Two coupled potential curves

(a) A particle on the line with two internal states has H = −d²/dx² + [[V₁, C], [C, V₂]] (ħ²/2m = 1), with V₁ = x² + x, V₂ = x² and C = x/2. Enclose its lowest energy E₀.
(b) As in (a), with V₂ = x² + 1.
(c) As in (a), with V₂ = x² + 2.

Bounds are rounded outwards (lower ones down, upper ones up). Gaps and percentages come from the rounded numbers as printed.

(a) Each channel obeys −d²/dx² ≥ W′ − W² with a W of its own. So with Uᵢ = Vᵢ + Wᵢ′ − Wᵢ², H ≥ E if U₁ > E and (U₁ − E)(U₂ − E) ≥ C² everywhere.

Take W₁ = W₂ = 3x/4 + 1/4, and E = 1/4. Then
  U₁ − E = 7x²/16 + 5x/8 + 7/16 = (7/16)(x + 5/7)² + 3/14
  U₂ − E = 7x²/16 − 3x/8 + 7/16
  (U₁ − E)(U₂ − E) − C² = 49x⁴/256 + 7x³/64 − 13x²/128 + 7x/64 + 49/256 = (x + 1)²[(49/256)(x − 5/7)² + 3/32] + x²/16
so E₀ ≥ 1/4 = 0.25.

Take W₁ = x + 1/2 and W₂ = x/2, and E = 3/8. Then
  U₁ − E = 3/8
  U₂ − E = 3x²/4 + 1/8
  (U₁ − E)(U₂ − E) − C² = x²/32 + 3/64
so E₀ ≥ 3/8 = 0.375.

Upper bound. Put exp(−a(x − bᵢ)²/2) in channel i, with overlap exp(−a(b₁ − b₂)²/4). For a = 1, b₁ = −2/3 and b₂ = −2/3, the channels' energies are 1/2 + 1/2 − 2/9 = 7/9 and 1/2 + 1/2 + 4/9 = 13/9, and their coupling is −1/3. So E₀ ≤ 10/9 − √((1/3)² + 1/9) = 10/9 − √2/3 < 0.640.

So 0.375 ≤ E₀ ≤ 0.640, a gap of 27% of the height above the lower adiabatic curve's minimum (1.00). Numerically (uncertified) E₀ ≈ 0.6357. On the same scale the lower bounds 0.250 and 0.375 miss it by 39% and 26%, and the upper by 0.43%.

(b) Take W₁ = W₂ = 5x/6 + 7/15, and E = 1/2. Then
  U₁ − E = 11x²/36 + 2x/9 + 26/225 = (11/36)(x + 4/11)² + 62/825
  U₂ − E = 11x²/36 − 7x/9 + 251/225
  (U₁ − E)(U₂ − E) − C² = 121x⁴/1296 − 55x³/324 − 7x²/150 + 64x/405 + 6526/50625 = (121/1296)(x² − 10x/11 − 4/5)² + (23/900)(x + 10/23)² + 2774/43125
so E₀ ≥ 1/2 = 0.5.

Take W₁ = 11x/12 + 1/2 and W₂ = 2x/3 + 5/24, and E = 7/12. Then
  U₁ − E = 23x²/144 + x/12 + 1/12 = (1/48)(x + 2)² + 5x²/36
  U₂ − E = 5x²/9 − 5x/18 + 599/576
  (U₁ − E)(U₂ − E) − C² = 115x⁴/1296 + 5x³/2592 − 5039x²/82944 + 439x/6912 + 599/6912 = (115/1296)(x² + x/92 − 1/2)² + (1337/82944)(x + 2)² + 5653x²/476928
so E₀ ≥ 7/12 > 0.5833.

For a = 1, b₁ = −1/2 and b₂ = −1, the channels' energies are 1/2 + 1/2 − 1/4 = 3/4 and 1/2 + 1/2 + 2 = 3, and their coupling is −3e^(−1/16)/8. So E₀ ≤ 15/8 − √((9/8)² + 9e^(−1/8)/64) < 0.6962.

So 0.5833 ≤ E₀ ≤ 0.6962, a gap of 11% of the height above the lower adiabatic curve's minimum (0.984). Numerically (uncertified) E₀ ≈ 0.68904. On the same scale the lower bounds 0.5000 and 0.5833 miss it by 19% and 11%, and the upper by 0.73%.

(c) Take W₁ = W₂ = 7x/8 + 1/2, and E = 7/12. Then
  U₁ − E = 15x²/64 + x/8 + 1/24 = (15/64)(x + 4/15)² + 1/40
  U₂ − E = 15x²/64 − 7x/8 + 49/24
  (U₁ − E)(U₂ − E) − C² = 225x⁴/4096 − 45x³/256 + 33x²/256 + 7x/32 + 49/576 = (x + 2/5)²[(225/4096)(x − 2)² + 37/512] + (1/256)(x + 13/5)² + 43/3600
so E₀ ≥ 7/12 > 0.5833.

For a = 1, b₁ = −1/2 and b₂ = −1, the channels' energies are 1/2 + 1/2 − 1/4 = 3/4 and 1/2 + 1/2 + 3 = 4, and their coupling is −3e^(−1/16)/8. So E₀ ≤ 19/8 − √((13/8)² + 9e^(−1/8)/64) < 0.7123.

So 0.5833 ≤ E₀ ≤ 0.7123, a gap of 13% of the height above the lower adiabatic curve's minimum (0.982). Numerically (uncertified) E₀ ≈ 0.70510. On the same scale the lower bound misses it by 12%, and the upper by 0.73%.